Enclosing the natural occupation numbers of PNO

PNO is linear, in the order P–N–O along z. It has P–N = 1.53 Å and N–O = 1.18 Å. Ĥ is the Coulomb Hamiltonian of 16 electrons (14 more are frozen) in 11 orbitals: 6σ² 7σ² 8σ² 2π⁴ 9σ² 3π⁴ of Hartree–Fock (RHF) in cc-pVDZ, and the lowest 3 of the 4 virtual combinations closest to the STO-3G space. Its rounded integrals define a finite-basis problem, not the continuum one. Energies are in mEh, with totals counted from E(RHF) = −469.950 Eh. The Fock levels are 6σ −1553 (56% on O), 7σ −1123 (57% on N), 8σ −774 (73% on O), 2π −677, 9σ −581 (84% on P), 3π −368 (50% on P), 4π 144 (45% on P) and 10σ 395 (60% on P). Percentages are uncertified weights of orbitals on atoms and, below, of vectors in excitations i → a of the RHF determinant (only the largest are listed).

ψ is the lowest of 2377 ¹A₁ states (in C₂v), and n₁ ≥ … ≥ n₁₁ are the eigenvalues of its spin-summed one-electron density matrix. Given sharp floors L under its energy and β under the next level, bound them from the energies E and occupations of trial states φ: the normalized Møller–Plesset wavefunctions through a given order. Bounds are rounded outwards. Widths are taken from the printed bounds; other table entries, intermediate steps and diagnostics use unrounded values.

As an exception, sums of occupations come from their rounded bounds. The margin (±) from Weyl's inequality is rounded up.

The second ¹A₁ level (90% 3π → 4π), rounded down, is β = 72. A verified Cholesky factorization of Ĥ − β plus a rank-one term proves that only ψ lies below it (this step needs the whole matrix, and is not timed below). A converged Temple bound gives L ≈ −147.3393. By Eckart, the angle between φ and ψ has sin²θ ≤ (E − L)/(β − L). Half of any orbital's occupation is a probability, sin²α, and no measurement separates two states by more than their angle, so α moves by at most θ. By min–max this holds for each n_k.

Order 2 lies 9.2332 above L, so θ ≤ arcsin √(9.2332/219.339) ≈ 0.2067. Its n₉ = 0.0902 has α = 0.2140, so ψ's lies between 2 sin²(0.2140 − θ) and 2 sin²(0.2140 + θ), in [0.0001, 0.3336]. Its n₈ = 1.9329 has α = 1.3865, so ψ's lies between 2 sin²(1.3865 − θ) and 2, in [1.709, 2]. Weyl's inequality with the trace distance gives only n₉ = 0.0902 ± 0.411, which does not even prove it positive. The last column divides by the uncertified true n₉ = 0.110.
φ | dimension | ms to find φ | E − L | θ ≤ | true θ (uncertified) | n₈ of φ | of ψ | n₉ of φ | of ψ | width/n₉
RHF | 1 | <0.1 | 147 | 0.961 | 0.35 | 2 | [0.656, 2] | 0 | [0, 1.344] | 12
order 1 | 97 | 4 | 26.6 | 0.356 | 0.13 | 1.9346 | [1.475, 2] | 0.0841 | [0, 0.568] | 5.2
order 2 | 1281 | 7 | 9.23 | 0.207 | 0.066 | 1.9329 | [1.709, 2] | 0.0902 | [0.0001, 0.3336] | 3.0
order 3 | 2377 | 10 | 8.42 | 0.198 | 0.051 | 1.9218 | [1.702, 2] | 0.1067 | [0.002, 0.348] | 3.1
order 4 | 2377 | 12 | 9.98 | 0.215 | 0.051 | 1.9220 | [1.676, 2] | 0.1058 | [0.0005, 0.3737] | 3.4
order 6 | 2377 | 17 | 16.4 | 0.278 | 0.060 | 1.9199 | [1.575, 2] | 0.1090 | [0, 0.482] | 4.4
order 8 | 2377 | 21 | 29.5 | 0.376 | 0.076 | 1.9190 | [1.402, 2] | 0.1110 | [0, 0.663] | 6.0

With order 3's θ ≤ 0.198:
occupation | φ's natural orbital | in φ | α | in ψ
n₁ | 74% 6σ | 1.9995 | 1.5557 | [1.911, 2]
n₂ | 62% 7σ | 1.9941 | 1.5166 | [1.876, 2]
n₃ | 82% 8σ | 1.9916 | 1.5059 | [1.865, 2]
n₄ | 71% 9σ | 1.9800 | 1.4707 | [1.828, 2]
n₅, n₆ | 100% 2π | 1.9746 | 1.4579 | [1.813, 2]
n₇, n₈ | 100% 3π | 1.9218 | 1.3717 | [1.702, 2]
n₉, n₁₀ | 100% 4π | 0.1067 | 0.2330 | [0.002, 0.348]
n₁₁ | 100% 10σ | 0.0286 | 0.1199 | [0, 0.195]

The weak occupations, from n₉ on, add up to [0.00, 0.90], while 16 less the others gives [0.0, 1.5]. No occupation is proved to lie between 0.02 and 1.98, a common rule for choosing active orbitals, and 11 remain undecided. Lowering L by 0.1 would widen n₉ to [0.002, 0.350], by 1 to [0.001, 0.365] and by 10 to [0, 0.495].

Varying N–O, with new orbitals, order 3 gives:
N–O | E − L | β − L | θ ≤ | n₈ of φ | of ψ | n₉ of φ | of ψ
1.00 Å | 0.650 | 244 | 0.0517 | 1.9327 (3π) | [1.890, 1.965] | 0.0884 (4π) | [0.050, 0.136]
1.18 Å | 8.42 | 219 | 0.198 | 1.9218 (3π) | [1.702, 2] | 0.1067 (4π) | [0.002, 0.348]
1.40 Å | 27.3 | 196 | 0.383 | 1.9209 (3π) | [1.394, 2] | 0.1136 (4π) | [0, 0.682]
1.60 Å | 6.77 | 175 | 0.198 | 1.9232 (3π) | [1.703, 2] | 0.0967 (4π) | [0.001, 0.332]
1.90 Å | 3.97 | 146 | 0.166 | 1.9215 (3π) | [1.745, 1.998] | 0.0881 (4π) | [0.004, 0.272]